Quenched free energy of a disordered monomer–dimer gas on a ladder

Dimers cover bonds of an infinite two-leg ladder without sharing sites. A step adds a rung, with weight u for a dimer on it, and x for each dimer from it to the next rung. Steps are independently of type A with x = 3 or B with x = 2, equally likely, and u = 2 throughout. Bound γ = lim ⟨ln Z⟩/N = −βf per step.

Bounds are rounded outwards (lower ones down, upper ones up), as are the least and greatest ratios below. Gaps come from the printed numbers.

The state is the number of dimers that reach forward, 0, 1 or 2. From the old state (row) to the new (column), the transfer matrices are A = [3 6 9; 1 3 0; 1 0 0] and B = [3 4 4; 1 2 0; 1 0 0].

By Jensen, averaging Z itself bounds γ from above: (1/2)A + (1/2)B = [6 10 13; 2 5 0; 2 0 0]/2 has the characteristic polynomial 4λ³ − 22λ² − 16λ + 65 and top eigenvalue 5.7017, so γ ≤ 1.7408. Multiplying each type's matrix by some c > 0 only adds ⟨ln c⟩ to γ, but can improve this annealed bound (Morita). Annealing shifts the types' frequencies to 0.552 and 0.448, and c = (4, 5) counters that. It gives [27 44 56; 9 22 0; 9 0 0]/2, with eigenvalue 25.3616, and subtracting (1/2) ln 4 + (1/2) ln 5 leaves γ ≤ 1.7354. Such weights on runs of 2, 3 and 4 steps give 1.7353278, 1.7353262 and 1.7353260. From below, ln Z is convex in the entries' logarithms, so each entry may be replaced by its geometric mean: [3 4.8990 6; 1 2.4495 0; 1 0 0] has eigenvalue 5.6157, and γ ≥ 1.7255.

End the product of matrices with the column e = (4, 1, 1), which doesn't change γ. A step M after the k steps W multiplies Z by a weighted mean of the ratios of WMe's components to We's, whatever came earlier. So the mean logarithms of the least and greatest ratio bound γ.
k = 0: Ae = (27, 7, 4): 4 to 7; Be = (20, 6, 4): 4 to 6. So ln 4 ≤ γ ≤ (1/2) ln 7 + (1/2) ln 6, or 1.386 ≤ γ ≤ 1.869.
k = 1: AAe = (159, 48, 27): 53/9 to 48/7; ABe = (132, 38, 20): 44/9 to 38/7; BAe = (125, 41, 27): 25/4 to 41/6; BBe = (100, 32, 20): 5 to 16/3. So (1/4) ln(53/9) + (1/4) ln(44/9) + (1/4) ln(25/4) + (1/4) ln 5 ≤ γ ≤ (1/4) ln(48/7) + (1/4) ln(38/7) + (1/4) ln(41/6) + (1/4) ln(16/3), or 1.700 ≤ γ ≤ 1.804.
k = 2: AAAe = (1008, 303, 159): 53/9 to 336/53; AABe = (804, 246, 132): 44/9 to 41/8; ABAe = (864, 248, 125): 25/4 to 72/11; ABBe = (672, 196, 100): 5 to 98/19; BAAe = (777, 255, 159): 53/9 to 255/41; BABe = (628, 208, 132): 44/9 to 208/41; BBAe = (647, 207, 125): 25/4 to 647/100; BBBe = (508, 164, 100): 5 to 41/8. So 1.700 ≤ γ ≤ 1.745.
k = 3: AAAAe = (6273, 1917, 1008): 697/112 to 336/53; AAABe = (5076, 1542, 804): 141/28 to 514/101; AABAe = (5205, 1608, 864): 6.473 to 72/11; AABBe = (4092, 1260, 672): 341/67 to 210/41; ABAAe = (5292, 1542, 777): 49/8 to 771/124; ABABe = (4320, 1252, 628): 5 to 313/62; ABBAe = (4308, 1268, 647): 359/56 to 647/100; ABBBe = (3408, 1000, 508): 71/14 to 250/49; BAAAe = (4872, 1614, 1008): 232/37 to 336/53; BAABe = (3924, 1296, 804): 5.050 to 432/85; BABAe = (4084, 1360, 864): 6.503 to 72/11; BABBe = (3200, 1064, 672): 56/11 to 133/26; BBAAe = (3987, 1287, 777): 6.162 to 143/23; BBABe = (3244, 1044, 628): 5.013 to 116/23; BBBAe = (3269, 1061, 647): 6.435 to 647/100; BBBBe = (2580, 836, 508): 645/127 to 209/41. The unrounded ratios give 1.7322 ≤ γ ≤ 1.7410.

Gaps are relative to the plain annealed bound's excess over the last row's midpoint, 0.0055.
k | sequences | γ ≥ | γ ≤ | gap | time
3 | 16 | 1.7322 | 1.7410 | 160% | <0.01 s
4 | 32 | 1.7322 | 1.7361 | 71% | <0.01 s
5 | 64 | 1.73505 | 1.73584 | 14% | <0.01 s
6 | 128 | 1.73506 | 1.73539 | 6.0% | <0.01 s
7 | 256 | 1.735302 | 1.735373 | 1.3% | <0.01 s
8 | 512 | 1.735302 | 1.735332 | 0.55% | <0.01 s
10 | 2,048 | 1.7353239 | 1.7353264 | 0.045% | 0.01 s
12 | 8,192 | 1.73532576 | 1.73532599 | 0.0042% | 0.05 s

The periodic chain AB = [24 24 12; 6 10 4; 3 4 4] grows at 1.7436 per step, above γ. Long pure stretches, with eigenvalues 6.2702 and 5.0839, give 1.7309, below γ.